Density-matrix bounds for FSO as O–S–F bends, (5e, 5o)

The model geometry is Cs, with these bond lengths in Å: S–O 1.47; S–F 1.63. Angle: F–S–O 109°. From there the angle O–S–F is set to θ = 90°, 105°, 120°, 135°, 150°, 165° and 180°. At each point H is the Coulomb Hamiltonian of 5 electrons in the 5 natural orbitals of a ²A″ CASSCF/cc-pVDZ solution, with 14 inner orbitals (11 a′, 3 a″) kept full. This finite model is defined by its integrals in double precision, and its lower bounds say nothing about the continuum.

Orbitals at 105° (Cs labels; main atomic weights):
1 (a′): σ(S–O); O 2p 60%, S 3p 31%
2 (a′): σ(S–F); F 2p 70%, S 3p 19%
3 (a″): π*(S–O); S 3p 49%, O 2p 48%
4 (a′): σ*(S–F); S 3p 46%, F 2p 18%, non-valence 12%
5 (a′): σ*(S–O); S 3p 40%, O 2p 18%, non-valence 28%

E(θ) is H's lowest doublet eigenvalue, in millihartree (mEh) from −571.755 hartree. The correlation energy will mean its depth below Φ, the high-spin determinant of these orbitals with most weight in that state. How do the lower bounds hold up along this path, and what do they prove about its shape?

Energy bounds are rounded outwards (lower ones down, upper ones up). The gaps and percentages that follow come from the printed numbers, and are rounded up where marked ≤.

⟨H⟩ is linear in the one- and two-electron density matrices (the moments), so its minimum under conditions that every state obeys is a lower bound, here certified in interval arithmetic. The minimizing moments are called the optimum. With annihilators a, occupations n = a†a and their total N, ⟨B†B⟩ ≥ 0 for any linear combination B of monomials aa (D), a†a† (Q) or a†a (G). For aaa (T1) or a†aa (T2), the three-electron terms cancel in ⟨B†B + BB†⟩ ≥ 0. With S_z = S = 1/2, the sum rules are ⟨X(N↑ − 3)⟩ = ⟨X(N↓ − 2)⟩ = ⟨XS₊⟩ = 0 for X = 1 or a†a.

Full CI gives the trial state Ψ (²A″), which is numerically exact, so the gaps below are the lower bounds' own slack.
θ | natural occupations | weight of Φ | correlation energy | E ≤
90° | 1.98 1.97 1.00 0.03 0.02 | 0.98 | 44.1 | −27.748
105° | 1.98 1.97 1.00 0.03 0.01 | 0.98 | 43.1 | −43.320
120° | 1.98 1.97 1.00 0.04 0.01 | 0.97 | 46.0 | −37.254
135° | 1.98 1.95 1.00 0.06 0.01 | 0.96 | 51.8 | −16.743
150° | 1.98 1.92 1.00 0.09 0.02 | 0.95 | 59.7 | 12.622
165° | 1.98 1.88 1.00 0.12 0.01 | 0.93 | 66.4 | 44.328
180° | 1.99 1.86 1.00 0.14 0.01 | 0.92 | 63.9 | 63.925

Lower bounds, with each gap as a share of the correlation energy:
θ | DQ | DQG | DQG+T1 | DQG+T1+T2
90° | −45.66 (41%) | −27.934 (0.42%) | −27.758 (0.023%) | −27.749 (≤ 0.0023%)
105° | −56.88 (31%) | −43.444 (0.29%) | −43.327 (0.016%) | −43.321 (≤ 0.0024%)
120° | −50.68 (29%) | −37.406 (0.33%) | −37.262 (0.017%) | −37.255 (≤ 0.0022%)
135° | −31.46 (28%) | −16.990 (0.48%) | −16.753 (0.019%) | −16.744 (≤ 0.0020%)
150° | −2.34 (25%) | 12.281 (0.57%) | 12.602 (0.034%) | 12.621 (≤ 0.0017%)
165° | 30.73 (20%) | 44.016 (0.47%) | 44.300 (0.042%) | 44.327 (≤ 0.0016%)
180° | 39.2 (39%) | 63.136 (1.2%) | 63.898 (0.042%) | 63.924 (≤ 0.0016%)
mean seconds | 0.04 | 0.07 | 0.1 | 0.6

Next is the DQG optimum, uncertified. An eigenvalue is the least value of a condition's mean square over B with coefficients of norm 1 (– if above −10⁻⁵).
θ | DQG gap | largest difference from Ψ's occupations | T1 eigenvalue | T2 eigenvalue | gap closed by T1
90° | 0.186 | 0.0001 | −0.00050 | −0.00089 | 95%
105° | 0.124 | 0.0002 | −0.00021 | −0.00030 | 94%
120° | 0.152 | 0.0003 | −0.00020 | −0.00030 | 95%
135° | 0.247 | 0.0005 | −0.00035 | −0.00054 | 96%
150° | 0.341 | 0.0006 | −0.00051 | −0.00087 | 94%
165° | 0.312 | 0.0006 | −0.00060 | −0.0010 | 91%
180° | 0.789 | 0.0006 | −0.0033 | −0.0057 | 97%

At 105°, Ψ has the leading weights |22100⟩ 0.977, |20120⟩ 0.011, |02102⟩ 0.0036 (digits are occupations of that point's natural orbitals, in order). The DQG optimum violates T1, for example on orbitals 1 [σ(S–O)], 2 [σ(S–F)], 4 [σ*(S–F)] and 5 [σ*(S–O)]. Take B₁ = a₅↓a₁↓a₁↑ and B₂ = a₄↓a₂↑a₁↓ (braces are anticommutators).
rounded mean of | Ψ | DQG
{B₁†, B₁} = n₁↑n₁↓n₅↓ + (1−n₁↑)(1−n₁↓)(1−n₅↓) = 1 − n₁↑ − n₁↓ − n₅↓ + n₁↑n₁↓ + n₁↑n₅↓ + n₁↓n₅↓ | 0.00371 | 0.00391
{B₂†, B₂} = n₁↓n₂↑n₄↓ + (1−n₁↓)(1−n₂↑)(1−n₄↓) | 0.00047 | 0.00038
{B₁†, B₂} = −[n₁↓ + (1−n₁↓)]a†₁↑a†₅↓a₄↓a₂↑ = −a†₁↑a†₅↓a₄↓a₂↑ | 0.00123 | 0.00133
In the last column the cross term's size exceeds the Cauchy–Schwarz limit √(0.00391×0.00038) = 0.00122. For B = B₁ − 3B₂, ⟨B†B + BB†⟩ = 0.00391 + 9×0.00038 − 6×0.00133 = −0.00065, against 0.00056 in Ψ. Alone, this 2×2 block gains next to nothing.

That optimum also violates T2, for example on orbitals 3 [π*(S–O)] and 4 [σ*(S–F)]. For B = a†₄↓a₃↓a₃↑, {B†, B} = n₃↑n₃↓(1−n₄↓) + (1−n₃↑)(1−n₃↓)n₄↓ = n₄↓ + n₃↑n₃↓ − n₃↑n₄↓ − n₃↓n₄↓ has the rounded mean 0.00000 in Ψ, but −0.00004 in that optimum. Alone, this inequality gains next to nothing.

At 180°, where the DQG gap is largest in mEh, Ψ has the leading weights |22100⟩ 0.925, |20120⟩ 0.066, |02102⟩ 0.0061. The DQG optimum violates T1, for example on orbitals 1 [on F], 2 [π(S–O)], 4 [π*(S–O)] and 5 [partly outer]. Take B₁ = a₂↓a₂↑a₁↓, B₂ = a₄↓a₄↑a₁↓ and B₃ = a₅↓a₄↓a₂↑.
rounded mean of | Ψ | DQG
{B₁†, B₁} = n₁↓n₂↑n₂↓ + (1−n₁↓)(1−n₂↑)(1−n₂↓) = 1 − n₁↓ − n₂↑ − n₂↓ + n₁↓n₂↑ + n₁↓n₂↓ + n₂↑n₂↓ | 0.9252 | 0.9316
{B₂†, B₂} = n₁↓n₄↑n₄↓ + (1−n₁↓)(1−n₄↑)(1−n₄↓) | 0.0726 | 0.0664
{B₃†, B₃} = n₂↑n₄↓n₅↓ + (1−n₂↑)(1−n₄↓)(1−n₅↓) | 0.0005 | 0.0003
{B₁†, B₂} = [n₁↓ + (1−n₁↓)]a†₂↑a†₂↓a₄↓a₄↑ = a†₂↑a†₂↓a₄↓a₄↑ | −0.2496 | −0.2491
{B₁†, B₃} = −[n₂↑ + (1−n₂↑)]a†₁↓a†₂↓a₅↓a₄↓ = −a†₁↓a†₂↓a₅↓a₄↓ | 0.0093 | 0.0204
{B₂†, B₃} = −[n₄↓ + (1−n₄↓)]a†₁↓a†₄↑a₅↓a₂↑ = −a†₁↓a†₄↑a₅↓a₂↑ | −0.0033 | −0.0071
For B = B₁ + 4B₂ + 4B₃, the last column gives ⟨B†B + BB†⟩ = 0.9316 + 16×0.0664 + 16×0.0003 − 8×0.2491 + 8×0.0204 − 32×0.0071 = −0.0580, against 0.0668 in Ψ. Alone, this 3×3 block gives E ≥ 63.197, closing 7.7% of the gap.

That optimum also violates T2, for example on orbitals 1 [on F], 2 [π(S–O)], 4 [π*(S–O)] and 5 [partly outer]. Take B₁ = a†₁↓a₄↓a₄↑, B₂ = a†₁↓a₂↓a₂↑ and B₃ = a†₅↓a₄↑a₂↓.
rounded mean of | Ψ | DQG
{B₁†, B₁} = (1−n₁↓)n₄↑n₄↓ + n₁↓(1−n₄↑)(1−n₄↓) = n₁↓ − n₁↓n₄↑ − n₁↓n₄↓ + n₄↑n₄↓ | 0.9253 | 0.9316
{B₂†, B₂} = (1−n₁↓)n₂↑n₂↓ + n₁↓(1−n₂↑)(1−n₂↓) | 0.0727 | 0.0664
{B₃†, B₃} = n₂↓n₄↑(1−n₅↓) + (1−n₂↓)(1−n₄↑)n₅↓ | 0.0005 | 0.0004
{B₁†, B₂} = [(1−n₁↓) + n₁↓]a†₄↑a†₄↓a₂↓a₂↑ = a†₄↑a†₄↓a₂↓a₂↑ | −0.2496 | −0.2491
{B₁†, B₃} = −[n₄↑ + (1−n₄↑)]a†₄↓a†₅↓a₂↓a₁↓ = −a†₄↓a†₅↓a₂↓a₁↓ | 0.0093 | 0.0204
{B₂†, B₃} = −[n₂↓ + (1−n₂↓)]a†₂↑a†₅↓a₄↑a₁↓ = −a†₂↑a†₅↓a₄↑a₁↓ | −0.0033 | −0.0071
For B = B₁ + 4B₂ + 4B₃, the last column gives ⟨B†B + BB†⟩ = 0.9316 + 16×0.0664 + 16×0.0004 − 8×0.2491 + 8×0.0204 − 32×0.0071 = −0.0564, against 0.0685 in Ψ. Alone, this 3×3 block gives E ≥ 63.184, closing 6.1% of the gap.

One point's lower bound and another's upper bound enclose E(180°) − E(105°), which the trial energies put at 107.245.
conditions | at least | at most | width over that
DQG | 63.136 − (−43.320) = 106.456 | 63.925 − (−43.444) = 107.369 | 0.85%
DQG+T1 | 63.898 − (−43.320) = 107.218 | 63.925 − (−43.327) = 107.252 | 0.032%
DQG+T1+T2 | 63.924 − (−43.320) = 107.244 | 63.925 − (−43.321) = 107.246 | 0.0019%
DQG proves that 105° is the lowest of these points in this orbital space, whereas DQ cannot rule out 90° or 120°.